Freezing one spin at a time: a lower bound for an 11-site piece of the triangular lattice in the attractive Hubbard model

The sites, with one orbital each, lie on a triangular grid:

   1
 2   3   4   5   6
   7   8       9
    10  11

The 17 nearest-neighbour bonds are 1–2–3–4–5–6, 7–8, 10–11, 1–3, 2–7, 3–7, 3–8, 4–8, 5–9, 6–9, 7–10, 8–10 and 8–11. The Hamiltonian is H = −t Σ hᵢⱼ + U Σ nᵢ↑nᵢ↓, where hᵢⱼ = Σσ (c†ᵢσ cⱼσ + h.c.) hops along a bond. Here t = 1 and U = −2, so energies are in units of t.

We bound E₀, the lowest energy of this finite lattice model with 10 electrons, from below using only 11×11 matrices.

Bounds are rounded outwards (lower ones down, upper ones up), unless marked “about”. Gaps and percentages come from the printed numbers.

The one-electron levels are −3.628, −2.152, −1.732, −0.726, 0, 0.772, 1 (twice), 1.630, 1.732 and 2.104, so 10 free electrons close a shell below a gap of 0.772. Minimizing the one-body part and the interaction separately gives about −26.48. From above, the best determinant found gives −21.4183 and a Lanczos vector of spin 0 over 213,444 determinants gives E₀ ≤ −21.9301, a correlation energy of 0.5118.

Every multiplet has a state with five electrons of each spin. Write H = H↑ + H↓, where H↑ has the up spins' one-body terms and half of the interaction. The down electrons don't move in H↑ (a Falicov–Kimball model), so its minimum is found by freezing them on five sites, lowering those by 1, and filling the lowest five levels. H↓ has the same minimum. There are 462 patterns, in 185 symmetry classes, and all were bounded in interval arithmetic in <0.01 s. These are the lowest eight and the highest two. A bond is cut if just one of its ends holds a frozen electron.

frozen on | equivalent patterns | bonds cut | moving electrons there | energy ≥
{1, 4, 6, 7, 11} | 2 | 13 | 3.34 | −11.2860
{1, 4, 5, 7, 11} | 1 | 12 | 3.28 | −11.2600
{1, 3, 4, 7, 11} | 2 | 10 | 3.13 | −11.1866
{1, 2, 4, 7, 11} | 2 | 10 | 3.10 | −11.1827
{1, 4, 6, 7, 10} | 4 | 12 | 3.22 | −11.1279
{1, 4, 5, 7, 10} | 2 | 11 | 3.17 | −11.1054
{1, 4, 6, 7, 8} | 4 | 12 | 3.13 | −11.0724
{1, 2, 4, 6, 11} | 4 | 10 | 3.11 | −11.0645
{2, 5, 6, 8, 9} | 2 | 9 | not unique | −10.2717
{3, 5, 6, 8, 9} | 1 | 9 | not unique | −10.2219

With {1, 4, 6, 7, 11} frozen, the filled levels are −4.029, −2.579, −2.214, −1.463 and −1, and the next is 0.411. No pattern cuts more than its 13 bonds. Before rounding, the filled levels add up to the table's first energy, so E₀ ≥ 2×(−11.2860) = −22.5720. That closes 86% of the distance from −26.48 to the upper bound and leaves 125% of the correlation energy.

Nothing yet makes the frozen and the moving electrons share one density, as the two spins do at Sᶻ = 0 in any multiplet. Adding Σ wᵢ(nᵢ↑ − nᵢ↓) to H↑ and subtracting it from H↓ leaves H unchanged, and keeps the halves mirror images. A moving electron now pays wᵢ and a frozen one −wᵢ. The table gives mean densities per spin and site for the pattern above, each rounded on its own, and tuned values of w, with w₁ = 0.

equivalent sites | frozen | moving | trial state | w
1, 11 | 1 | 0.70 | 0.64 | 0
2, 10 | 0 | 0.27 | 0.35 | 0.22
3, 8 | 0 | 0.29 | 0.33 | 0.27
4 | 1 | 0.71 | 0.66 | 0
5 | 0 | 0.29 | 0.35 | 0.25
6, 9 | 1/2 | 0.40 | 0.36 | 0.26
7 | 1 | 0.67 | 0.64 | 0

lowest patterns now | bonds cut | filled levels' sum ≥ | Σw over the pattern | energy ≥
{1, 3, 6, 8, 10} | 11 | −9.9847 | 1.02 | −11.0047
{1, 3, 5, 8, 10} | 12 | −9.9939 | 1.01 | −11.0039
{1, 4, 6, 7, 10} | 12 | −10.5236 | 0.48 | −11.0036
{1, 4, 6, 7, 8} | 12 | −10.4732 | 0.53 | −11.0032
{1, 4, 6, 7, 11} | 13 | −10.7428 | 0.26 | −11.0028
{1, 3, 4, 6, 10} | 11 | −10.2518 | 0.75 | −11.0018

So E₀ ≥ 2×(−11.0047) = −22.0094, and the gap shrinks by 88%, to 15% of the correlation energy. For other U and electron numbers N the same steps give:

U | N | a lowest pattern at w = 0 | bonds cut | E₀ ≥ | with tuned w | E₀ ≤ (determinant)
−4 | 10 | {1, 4, 6, 7, 11} | 13 | −29.747 | −28.941 | −27.178
0.5 | 10 | {2, 3, 6, 8, 9} | 11 | −15.579 | −15.328 | −15.279
2 | 10 | {2, 3, 6, 8, 10} | 12 | −13.279 | −12.606 | −11.729
4 | 10 | {2, 3, 6, 8, 10} | 12 | −11.011 | −10.458 | −8.232
8 | 10 | {2, 3, 5, 6, 10} | 12 | −8.335 | −8.012 | −5.350
16 | 10 | {2, 3, 6, 9, 10} | 11 | −6.204 | −6.026 | −3.523
−2 | 4 | {3, 5} | 8 | −12.980 | −12.752 | −12.514
−2 | 6 | {2, 5, 8} | 11 | −17.469 | −17.203 | −16.763
−2 | 8 | {2, 4, 6, 10} | 11 | −20.472 | −20.141 | −19.604
−2 | 12 | {1, 4, 6, 7, 9, 11} | 13 | −23.228 | −22.795 | −22.013
−2 | 14 | {1, 2, 4, 6, 7, 9, 11} | 12 | −23.675 | −23.413 | −22.647
−2 | 16 | {1, 2, 4, 5, 6, 9, 10, 11} | 8 | −24.156 | −23.819 | −23.311